An expectation value from energy bounds for a quartic single well

(a) A particle on the line has H = −d²/dx² + V with V = x⁴/4 + x²/2 + 2x (ħ²/2m = 1). E₀ is its lowest energy. Enclose ⟨x²⟩₀, the average in the eigenstate of energy E₀.
(b) As in (a), with V = x⁴/2 + x²/2 + 2x.
(c) As in (a), with V = 2x⁴ + x²/2 + 2x.

Bounds are rounded outwards (lower ones down, upper ones up). Gaps and percentages come from the rounded numbers as printed.

(a) If H + λO ≥ e, then E₀ + λ⟨O⟩₀ ≥ e. With an upper bound on E₀, each sign of λ bounds ⟨O⟩₀ from one side. Here O = x². Take ψ = φ = e^(−3(x + 3/4)²/4), so that ψ′/φ = −3x/2 − 9/8. Averaging over the normalized φ², x is Gaussian with mean −3/4 and variance 1/3, so ⟨x⟩ = −3/4, ⟨x²⟩ = 43/48 and ⟨x⁴⟩ = 1363/768. Then
  kinetic = ⟨9x²/4 + 27x/8 + 81/64⟩ = 129/64 − 81/32 + 81/64 = 3/4
  potential = ⟨x⁴/4 + x²/2 + 2x⟩ = 1363/3072 + 43/96 − 3/2 = −623/1024
and E₀ ≤ 3/4 − 623/1024 = 145/1024 < 0.142. That decimal is used below.

For real W(x), integrating ‖ψ′ + Wψ‖² by parts gives H = A†A + U, with A = d/dx + W and U = V + W′ − W². As A†A ≥ 0, H ≥ inf U, and a number lies under U if the difference can be written with no negative term.

With λ = 1/2, V becomes x⁴/4 + x² + 2x. For W = −x²/5 + 16x/15 + 23/30,
  W′ = 16/15 − 2x/5 and W² = x⁴/25 − 32x³/75 + 187x²/225 + 368x/225 + 529/900
  U = 21x⁴/100 + 32x³/75 + 38x²/225 − 8x/225 + 431/900
  U − 41/90 = (x + 7/6)²[(21/100)(x − 19/126)² + 59/7560] + (23/1260)(x + 7/12)² ≥ 0
so H + (1/2)O ≥ 41/90 > 0.45. Hence ⟨O⟩₀ ≥ (41/90 − 0.142)/(1/2) = 1411/2250 > 0.62.

With λ = −1/2, V becomes x⁴/4 + 2x. For W = −2x²/5 + 12x/25 + 24/25,
  W′ = 12/25 − 4x/5 and W² = 4x⁴/25 − 48x³/125 − 336x²/625 + 576x/625 + 576/625
  U = 9x⁴/100 + 48x³/125 + 336x²/625 + 174x/625 − 276/625
  U + 1/2 = (9/100)(x² + 32x/15 + 2/3)² + (1/125)(x + 7/5)² + 17/6250 ≥ 0
so H − (1/2)O ≥ −1/2 = −0.5. Hence ⟨O⟩₀ ≤ (−1/2 − 0.142)/(−1/2) = 321/250 < 1.29.

So 0.62 ≤ ⟨x²⟩₀ ≤ 1.29, a gap of 67% of the observable's standard deviation (1.00). Numerically (uncertified) ⟨x²⟩₀ ≈ 0.951. On the same scale the lower bound misses it by 33%, and the upper by 34%.

(b) Take ψ = (1 + 3x/8)φ with φ = e^(−5(x + 1)²/8), so that ψ′/φ = −15x²/32 − 55x/32 − 7/8. Averaging over the normalized φ², x is Gaussian with mean −1 and variance 2/5, so ⟨x⟩ = −1, ⟨x²⟩ = 7/5, ⟨x³⟩ = −11/5, ⟨x⁴⟩ = 97/25, ⟨x⁵⟩ = −37/5 and ⟨x⁶⟩ = 379/25. Then
  norm = ⟨9x²/64 + 3x/4 + 1⟩ = 63/320 − 3/4 + 1 = 143/320
  kinetic = ⟨225x⁴/1024 + 825x³/512 + 3865x²/1024 + 385x/128 + 49/64⟩ = 873/1024 − 1815/512 + 5411/1024 − 385/128 + 49/64 = 179/512
  potential = ⟨9x⁶/128 + 3x⁵/8 + 73x⁴/128 + 21x³/32 + 2x² + 2x⟩ = 3411/3200 − 111/40 + 7081/3200 − 231/160 + 14/5 − 2 = −7/50
and E₀ ≤ (179/512 − 7/50)/(143/320) = 2683/5720 < 0.470. That decimal is used below.

With λ = 2, V becomes x⁴/2 + 5x²/2 + 2x. For W = −x²/5 + 8x/5 + 13/25,
  W′ = 8/5 − 2x/5 and W² = x⁴/25 − 16x³/25 + 294x²/125 + 208x/125 + 169/625
  U = 23x⁴/50 + 16x³/25 + 37x²/250 − 8x/125 + 831/625
  U − 53/40 = (23/50)(x² + 16x/23 − 1/10)² + 2x²/115 ≥ 0
so H + 2O ≥ 53/40 = 1.325. Hence ⟨O⟩₀ ≥ (53/40 − 0.47)/2 = 171/400 > 0.427.

With λ = −2/3, V becomes x⁴/2 − x²/6 + 2x. For W = −x²/2 + 5x/8 + 7/8,
  W′ = 5/8 − x and W² = x⁴/4 − 5x³/8 − 31x²/64 + 35x/32 + 49/64
  U = x⁴/4 + 5x³/8 + 61x²/192 − 3x/32 − 9/64
  U + 3/20 = x⁴/4 + 5x³/8 + 61x²/192 − 3x/32 + 3/320 = (1/4)(x² + 5x/4 − 3/20)² + x²/480 + 3/800 ≥ 0
so H − (2/3)O ≥ −3/20 = −0.15. Hence ⟨O⟩₀ ≤ (−3/20 − 0.47)/(−2/3) = 93/100 = 0.93.

So 0.427 ≤ ⟨x²⟩₀ ≤ 0.930, a gap of 67% of the observable's standard deviation (0.750). Numerically (uncertified) ⟨x²⟩₀ ≈ 0.6602. On the same scale the lower bound misses it by 31%, and the upper by 36%.

(c) Take ψ = φ = e^(−(x + 1/4)²), so that ψ′/φ = −2x − 1/2. Averaging over the normalized φ², x is Gaussian with mean −1/4 and variance 1/4, so ⟨x⟩ = −1/4, ⟨x²⟩ = 5/16 and ⟨x⁴⟩ = 73/256. Then
  kinetic = ⟨4x² + 2x + 1/4⟩ = 5/4 − 1/2 + 1/4 = 1
  potential = ⟨2x⁴ + x²/2 + 2x⟩ = 73/128 + 5/32 − 1/2 = 29/128
and E₀ ≤ 1 + 29/128 = 157/128 < 1.227.

With λ = 4, V becomes 2x⁴ + 9x²/2 + 2x. For W = 7x/3 + 5/12,
  W′ = 7/3 and W² = 49x²/9 + 35x/18 + 25/144
  U = 2x⁴ − 17x²/18 + x/18 + 311/144
  U − 97/48 = 2x⁴ − 17x²/18 + x/18 + 5/36 = (x + 1/2)²[2(x − 1/2)² + 1/18] ≥ 0
so H + 4O ≥ 97/48 > 2.020. Hence ⟨O⟩₀ ≥ (97/48 − 1.2265625)/4 = 305/1536 > 0.198.

With λ = −2, V becomes 2x⁴ − 3x²/2 + 2x. For W = −x² + x/2 + 1/2,
  W′ = 1/2 − 2x and W² = x⁴ − x³ − 3x²/4 + x/2 + 1/4
  U = x⁴ + x³ − 3x²/4 − x/2 + 1/4
  U = (x + 1)²(x − 1/2)² ≥ 0
so H − 2O ≥ 0. Hence ⟨O⟩₀ ≤ (−1.2265625)/(−2) = 157/256 < 0.614.

So 0.198 ≤ ⟨x²⟩₀ ≤ 0.614, a gap of 100% of the observable's standard deviation (0.416). Numerically (uncertified) ⟨x²⟩₀ ≈ 0.3325. On the same scale the lower bound misses it by 32%, and the upper by 68%.